Bose–Hubbard model on the square lattice at filling 1/2

Each site of the infinite square lattice holds any number of bosons, n = b†b. A site has 4 neighbours.
H = −Σ_⟨ij⟩ K_ij + Σ u_i, with K_ij = b_i†b_j + h.c. and u = 15n(n − 1).
Bound e, the lowest energy per site at mean density ⟨n⟩ = 1/2.

Bounds and percentage ranges are rounded outwards (lower ends down, upper ends up). Gaps and other percentages come from the printed numbers.

Anderson's bound writes H as a sum of overlapping cluster Hamiltonians h, each at least its lowest level. Single bonds need no chemical potential here. Each h conserves N = Σ n, so small N can be diagonalized (levels at or near the minimum are rounded down, to certified floors). For the tail of large N, h is bounded by a sum of one-site floors, since ±K_ij ≤ n_i + n_j.
A bond has h = −K₁₂ + ¼(u₁ + u₂). On |1, 1⟩, |2, 0⟩ (symmetrized) it is [0, −2; −2, 15/2]. For N = 0…2 the lowest levels are 0, −1.0001, −0.5. For whole n the floor is 3.75n² − 4.75n ≥ 5n − 6 on each end, so h ≥ 5N − 12, which is at least 3 from N = 3 on. So e ≥ 2 × (−1.0001) ≥ −2.001.

For the star of bonds around a site, let h be 0.51u + 0.38n at the centre, plus the mean of 0.49u + 0.35n − 2K over its 4 neighbours. For N = 0…5 the lowest levels are 0, −0.777, −1.014, −1.0135, −0.773, 0.055. For whole n the floor is 7.65n² − 9.27n ≥ 3n − 4.62 on the centre and 1.8375n² − 2.25n ≥ 3n − 3.4125 on each of 4 tips, so h ≥ 3N − 18.27, which is at least −0.27 from N = 6 on. The stars add up to H with u replaced by u + 0.73n, so e ≥ −0.365 − 1.014 ≥ −1.379.

Trial states bound e from above. The best Gutzwiller product of one-site states that was found has probabilities P(0), P(1), … ≈ 0.505, 0.490, 0.005, <0.001, … with |⟨b⟩| = 0.57. From its unrounded amplitudes, on-site energy 0.1407 and hopping −1.2796 give e ≤ −1.138. Products of clusters of 2 sites, holding 1/4 of the bonds, give −1.159. Those of 4 sites, holding 1/2 of the bonds, give −1.181.

In the table, a cluster's bonds first have equal weights within a class, each with its share of its ends. Then each u, n and bond gets its own weight. The chemical potential is optimized for every entry. Sectors up to the listed N are certified one by one, on symmetric states, which hold the lowest level by Perron–Frobenius. A double star is a bond and every bond that touches it. 'With all neighbours' adds every adjacent site, and all bonds among them. Gaps from the reweighted bounds to −1.181 are relative to T = 1.32, the size of the hopping energy in the cluster product.
clusters | sites | N ≤ | states in the largest sector | e ≥ (equal) | e ≥ (reweighted) | gap | seconds
bonds | 2 | 24 | 13 | −2.001 | −2.001 | 62% | 0.04
4-rings | 4 | 6 | 16 | −1.530 | −1.530 | 26% | 0.02
stars | 5 | 8 | 53 | −1.379 | −1.379 | 15% | 0.06
two 4-rings on one bond | 6 | 9 | 518 | −1.422 | −1.394 | 16% | 0.2
double stars | 8 | 11 | 1425 | −1.360 | −1.337 | 12% | 0.4
bonds with all neighbours | 8 | 11 | 8334 | −1.361 | −1.334 | 12% | 1

Once averaged over the lattice's symmetries, a state has the same ⟨n⟩, ⟨u⟩ and ⟨K⟩ throughout each class, and reweighting exploits that. The optimum of the equally weighted bonds with all neighbours has these uncertified averages:
part | averages | its best share of the class's u or K
α: 2 sites of degree 4 | ⟨n⟩ = 0.50, ⟨u⟩ = 0.126 | 0.60
β: 2 sites of degree 1 | ⟨n⟩ = 0.50, ⟨u⟩ = 0.105 | 0.10
γ: 4 sites of degree 2 | ⟨n⟩ = 0.50, ⟨u⟩ = 0.117 | 0.30
1 bond α–α | ⟨K⟩ = 0.66 | 0.25
2 bonds α–β | ⟨K⟩ = 0.78 | 0.21
4 bonds α–γ | ⟨K⟩ = 0.69 | 0.48
2 bonds γ–γ | ⟨K⟩ = 0.83 | 0.06
After reweighting, ⟨u⟩ = 0.129 on sites and ⟨K⟩ = 0.73 on bonds. Leaving the weights of n, of u or of the bonds unoptimized gives −1.336, −1.342 or −1.361. With all weights free, also making equivalent sites agree on every P(n) up to n = 4 adds nothing visible. At the reweighted optimum (−1.334) the 8-site cluster has N = 4, and P(n) ≈ 0.504, 0.492, 0.004, <0.001, … on a site of degree 4, against 0.505, 0.491, 0.004, <0.001, … in the cluster product. Thus −1.334 ≤ e ≤ −1.181, and the Gutzwiller bound is too high by 3.2% to 15% of T.

With the hopping scaled by s, using reweighted bonds with all neighbours:
s | e ≥ | Gutzwiller e ≤ | its largest |⟨b⟩|
1/4 | −0.307 | −0.258 | 0.52
1/2 | −0.633 | −0.534 | 0.53
3/4 | −0.976 | −0.827 | 0.55
5/4 | −1.706 | −1.467 | 0.58
3/2 | −2.091 | −1.812 | 0.59
2 | −2.893 | −2.545 | 0.62
As e is concave in s, the true hopping energy at s = 1 is at least (−2.893 + 1.181)/1 = −1.712 and at most (−1.181 + 0.307)/0.75 < −1.165.